Quantum bond vibrations in an acyclic C₁₂H₁₄ skeleton

In a Su–Schrieffer–Heeger model without Coulomb terms, 12 π electrons in all, each of spin ½, move on 12 carbon atoms, bonded along 1–2–3–4–5–6–7–8–9–10, 7–11–12. The one-electron matrix h has −t on each of the 11 bonds, and each t is the coordinate of its own untruncated oscillator, with the potential (t − 1)²/κ and the quantum ω. In units of an unstrained bond's hopping, κ = 0.8 and ω = 0.1. Enclose the ground energy E, counted from the free oscillators' zero-point energy.

Bounds are rounded outwards (lower ones down, upper ones up), and both terms of a bond's energy are rounded so as to lower it. The tables' gaps come from the printed numbers.

At t = 1, det(x + h) = x¹² − 11x¹⁰ + 44x⁸ − 79x⁶ + 63x⁴ − 18x² + 1. The occupied Hückel levels are −2.073, −1.747, −1.336, −1.166, −0.660, −0.269, which before rounding give −14.500. A Lewis structure that doubles 1–2, 3–4, 5–6, 7–8, 9–10, 11–12, at t = 1.8, gives E ≤ −6·2.8 = −16.8.

At any geometry the electrons' energy is at least −tr|X|, with X = h − μ, and tr|X| ≤ tr(A + XA⁻¹X)/2 for every matrix A > 0. That is quadratic in the t's, so H lies above a set of softened harmonic oscillators. For μ = 0 and a diagonal A, each atom adds −A/2. A bond gains −ct², with c the mean of 1/A on its two atoms, and its ground energy is −c/(1 − κc) + (ω/2)(√(1 − κc) − 1).
A = 2.2, as in McClelland's bound, gives E ≥ −12·1.1 − 11(0.7143 + 0.0102) = −21.1695. Better, take A = 1.7 on the three atoms with one bond, 2.2 on the eight atoms with two bonds and 2.6 on the one atom with three bonds:
three bonds of type 1–2: c = 195/374, 1 − κc = 109/187, energy −0.8945 − 0.0119
five bonds of type 2–2: c = 5/11, 1 − κc = 7/11, energy −0.7143 − 0.0102
three bonds of type 2–3: c = 60/143, 1 − κc = 95/143, energy −0.6316 − 0.0093
So E ≥ −(3·1.7 + 8·2.2 + 1·2.6)/2 − 3·0.9064 − 5·0.7245 − 3·0.6409 = −20.9144.

From above, relaxing the bonds to t = 1 + κp, with p the bond order, moves the levels to −3.05, −2.64, −2.08, −1.88, −1.19, −0.64, at an elastic cost of 4.284. From the unrounded levels, that determinant gives E ≤ −18.669, and mixing in states with one phonon and one electron–hole pair gives E ≤ −18.702 (30 ms). The unrounded levels' HOMO–LUMO gap goes from 0.537 to 1.274. The tables give upper minus lower bound relative to the upper bound's gain over Hückel, here 4.202. The choice A = |X|, with μ at the Fermi level, makes the inequality exact at one geometry. At the relaxed one its diagonal is 1.60, 2.10, 1.92, 1.98, 1.96, 1.92, 2.25, 1.83, 2.11, 1.57, 2.07, 1.64. The first two rows are worked above, and each later bound is a separate certificate with a full matrix A.
A | E ≥ | gap
a number | −21.1695 | 59%
by number of bonds | −20.9144 | 53%
|X| with every t ≈ 1.52 | no bound: the oscillators are unstable | undefined
|X| at the relaxed geometry | −18.852 | 3.6%
optimized (7 ms) | −18.849 | 3.5%

At the relaxed geometry the comparison potential touches the true one and is convex, so for classical nuclei that geometry is the global minimum (to 10⁻⁶ in energy). The optimized A leaves frequencies of 0.51, 0.53, 0.57, 0.60, 0.64, 0.67, 0.74, 0.78, 0.79, 0.81, 0.82 times ω. Against the determinant it loses 0.180, 1.3% of that in the potential's minimum and 98.7% in zero-point energy, while the phonon admixture gains 0.033. Uncertified:
bonds | Hückel p | relaxed t | mean t in the lower bound
1–2 | 0.86 | 1.74 | 1.73
2–3 | 0.50 | 1.31 | 1.32
3–4 | 0.75 | 1.68 | 1.66
4–5 | 0.54 | 1.34 | 1.35
5–6 | 0.75 | 1.67 | 1.65
6–7 | 0.49 | 1.32 | 1.33
7–8 | 0.68 | 1.63 | 1.61
7–11 | 0.43 | 1.28 | 1.28
8–9 | 0.52 | 1.33 | 1.34
9–10 | 0.84 | 1.73 | 1.71
11–12 | 0.90 | 1.75 | 1.74

one change | range of relaxed t | E ≥, relaxed A | E ≥, optimized A | E ≤ | gap
ω = 0.03 | as above | −18.725 | −18.725 | −18.679 | 1.1%
ω = 0.3 | as above | −19.214 | −19.193 | −18.759 | 10%
ω = 0.5 | as above | −19.577 | −19.522 | −18.809 | 17%
ω = 1 | as above | −20.484 | −20.291 | −18.911 | 31%
κ = 0.1 | 1.04 to 1.09 | −15.042 | −15.042 | −15.015 | 5.2%
κ = 0.2 | 1.08 to 1.18 | −15.583 | −15.582 | −15.533 | 4.7%
κ = 0.3 | 1.12 to 1.27 | −16.125 | −16.124 | −16.053 | 4.6%
κ = 1.2 | 1.37 to 2.14 | −21.066 | −21.063 | −20.876 | 2.9%
κ = 1.5 | 1.43 to 2.43 | −22.746 | −22.744 | −22.536 | 2.6%